Klein–Gordon levels of a spinless particle in a Woods–Saxon well, from both sides

In the continuum in three dimensions (ħ = c = 1, unit mass), (E − V)²ψ = (1 − ∇²)ψ with V = −0.3/(1 + e^(r − 6)). Bound the lowest positive E for ℓ = 0, ℓ = 1 and ℓ = 2. Errors are relative to the binding energy 1 − E.

Bounds are rounded outwards (lower ones down, upper ones up). Errors come from the printed numbers.

In each sector, and for any φ(r), completing a square gives 1 − ∇² ≥ M = 1 + φ′ + (2ℓ + 2)φ/r − φ². A solution needs (E − V)² ≥ M somewhere, and V ≤ 0, so E ≥ inf L with L = V + √M. From above, a trial energy E < 1 is at or above the level once ⟨(E − V)²⟩ ≥ 1 + ⟨p²⟩ in some state, so any reduced radial function u gives E ≤ ⟨V⟩ + √(1 + ⟨p²⟩ − ⟨V²⟩ + ⟨V⟩²). From a simple start, and with coefficients from convex optimization, each step adds the term that does best and can be rounded and proved in interval arithmetic, with near ties going to the shorter formula. A few of the others, picked by rank, are compared with it, using unrounded and uncertified optima. The tables give L at a few radii, the lower bound's error, and the time to round and prove it. Errors are measured from the middle of a validated node count's interval.

Take ℓ = 0.
1. With φ = 0.3, M = 0.6/r + 0.91 and L ≥ 0.762, tightest at r ≈ 3.6.
2. Adding r e^(−0.5r) removes 57% of the error. That gain would be 98% as large with r/(100 + r²) and 35% with r/(25 + r²). With φ = 0.61 − 0.5r e^(−0.5r), M = 1.22/r + 0.6279 − 1.5e^(−0.5r) + 0.86r e^(−0.5r) − 0.25r²e^(−r) and L ≥ 0.792, tightest at r ≈ 2.4 and ∞.
3. Adding r/(100 + r²) removes 56% of the error. That gain would be 99% as large with r e^(−0.1r) and 23% with r/(0.2 + r). With φ = 0.3 − 0.36r e^(−0.5r) + 7.6r/(100 + r²), M = 0.6/r + 0.91 − 1.08e^(−0.5r) + 0.396r e^(−0.5r) + 22.8/(100 + r²) − 4.56r/(100 + r²) − 0.1296r²e^(−r) + 5.472r²e^(−0.5r)/(100 + r²) − 72.96r²/(100 + r²)² and L ≥ 0.8044, tightest at r ≈ 1.5 and 4.4.
4. Adding r/(4 + r²) removes 53% of the error. That gain would be 66% as large with r e^(−r) and 6.8% with r/(1 + r). With φ = 0.08 − 0.8r e^(−0.5r) + 9.1r/(100 + r²) + 2.004r/(4 + r²), φ′ + 2φ/r = 0.16/r + 0.4(r − 6)e^(−0.5r) + 9.1(300 + r²)/(100 + r²)² + 2.004(12 + r²)/(4 + r²)² and L ≥ 0.8097, tightest at r ≈ 2.1, 4.4 and 12.
A node count gives 0.814322 < E < 0.814323.
step | L(0.8) | L(2.1) | L(3.5) | L(5.2) | L(8) | error | time
1 | 0.990 | 0.799 | 0.763 | 0.806 | 0.957 | 28% | 30 ms
2 | 0.941 | 0.793 | 0.793 | 0.816 | 0.899 | 12% | 90 ms
3 | 0.8506 | 0.8090 | 0.8092 | 0.8108 | 0.8601 | 5.3% | 0.1 s
4 | 0.8186 | 0.8098 | 0.8119 | 0.8143 | 0.8463 | 2.5% | 0.2 s
u = r e^(−0.38r) has ⟨p²⟩ = 0.1444, ⟨V⟩ ≈ −0.2347 and ⟨V²⟩ ≈ 0.0623, so the root is about 1.0664 and E ≤ 0.832 (9.5%). u = r e^(−0.047r²) has ⟨p²⟩ ≈ 0.141000, ⟨V⟩ ≈ −0.252052 and ⟨V²⟩ ≈ 0.066888, so the root is about 1.066603 and E ≤ 0.81456 (0.13%). The Schrödinger level, near 0.81819 with its rest mass, is too high by about 2.1%.

Take ℓ = 1.
1. With φ = 0.5, M = 2/r + 0.75 and L ≥ 0.8476, tightest at r ≈ 4.5.
2. Adding r/(100 + r²) removes 58% of the error. That gain would be 84% as large with r e^(−0.1r). The constant drops out. With φ = 13r/(100 + r²), M = 1 + 65/(100 + r²) − 195r²/(100 + r²)² and L ≥ 0.8791, tightest at r ≈ 4.8.
3. Adding r/√(4 + r²) removes 28% of the error. That gain would be 81% as large with r e^(−0.1r). With φ = 16r/(100 + r²) − 0.15r/√(4 + r²), M = 1 − 0.75/√(4 + r²) − 0.0225r²/(4 + r²) + 80/(100 + r²) + 0.15r²/(4 + r²)^(3/2) + 4.8r²/((100 + r²)√(4 + r²)) − 288r²/(100 + r²)² and L ≥ 0.8855, tightest at r ≈ 4.7 and 13.
A node count gives 0.901761 < E < 0.901762.
step | L(2) | L(3.1) | L(4.6) | L(6.3) | L(9) | error | time
1 | 1.0283 | 0.8968 | 0.8478 | 0.9055 | 0.9718 | 55% | 30 ms
2 | 0.9515 | 0.9144 | 0.8798 | 0.9061 | 0.9222 | 23% | 60 ms
3 | 0.9212 | 0.9086 | 0.8858 | 0.9115 | 0.9215 | 17% | 0.1 s
u = r² e^(−0.47r) has ⟨p²⟩ = 0.2209, ⟨V⟩ ≈ −0.18655 and ⟨V²⟩ ≈ 0.04460, so the root is about 1.10050 and E ≤ 0.9140 (12%). u = r² e^(−1.13√(r² + 100)) has ⟨p²⟩ ≈ 0.244176, ⟨V⟩ ≈ −0.210481 and ⟨V²⟩ ≈ 0.050409, so the root is about 1.112686 and E ≤ 0.90221 (0.46%).

Take ℓ = 2.
1. With φ = 0.155r e^(−0.1r), M = 1 + 1.085e^(−0.1r) − 0.0155r e^(−0.1r) − 0.024025r²e^(−0.2r) and L ≥ 0.9581, tightest at r ≈ 4.7 and 16.
2. Adding r e^(−0.05r) removes 22% of the error. That gain would be 94% as large with r/(400 + r²). With φ = 0.25r e^(−0.1r) − 0.053r e^(−0.05r), M = 1 − 0.371e^(−0.05r) + 0.00265r e^(−0.05r) + 1.75e^(−0.1r) − 0.025r e^(−0.1r) − 0.002809r²e^(−0.1r) + 0.0265r²e^(−0.15r) − 0.0625r²e^(−0.2r) and L ≥ 0.9648, tightest at r ≈ 5.1 and 14.
3. Adding r/(100 + r²) removes 31% of the error. That gain would be 55% as large with r e^(−0.5r). With φ = −0.14r e^(−0.1r) − 0.08r e^(−0.05r) + 31.9r/(100 + r²), φ′ + 6φ/r = 0.014(r − 70)e^(−0.1r) + 0.004(r − 140)e^(−0.05r) + 159.5(140 + r²)/(100 + r²)² and L ≥ 0.9721, tightest at r ≈ 5.1, 13 and 89.
A node count gives 0.98816 < E < 0.98817.
step | L(2) | L(4.1) | L(5.7) | L(8.1) | L(10) | error | time
1 | 1.0465 | 0.9638 | 0.9740 | 1.0231 | 1.0031 | 254% | 70 ms
2 | 1.1064 | 0.9827 | 0.9707 | 1.0054 | 0.9871 | 197% | 0.1 s
3 | 1.0423 | 0.9863 | 0.9766 | 1.0014 | 0.9840 | 136% | 0.2 s
u = r^4.49 e^(−0.826r) has ⟨p²⟩ ≈ 0.31400, ⟨V⟩ ≈ −0.15345 and ⟨V²⟩ ≈ 0.03190, so the root is about 1.14265 and E ≤ 0.9892 (8.7%).

Without the node counts, the best bounds above put the steps from one of these levels to the next between 0.070 and 0.093, and between 0.069 and 0.104.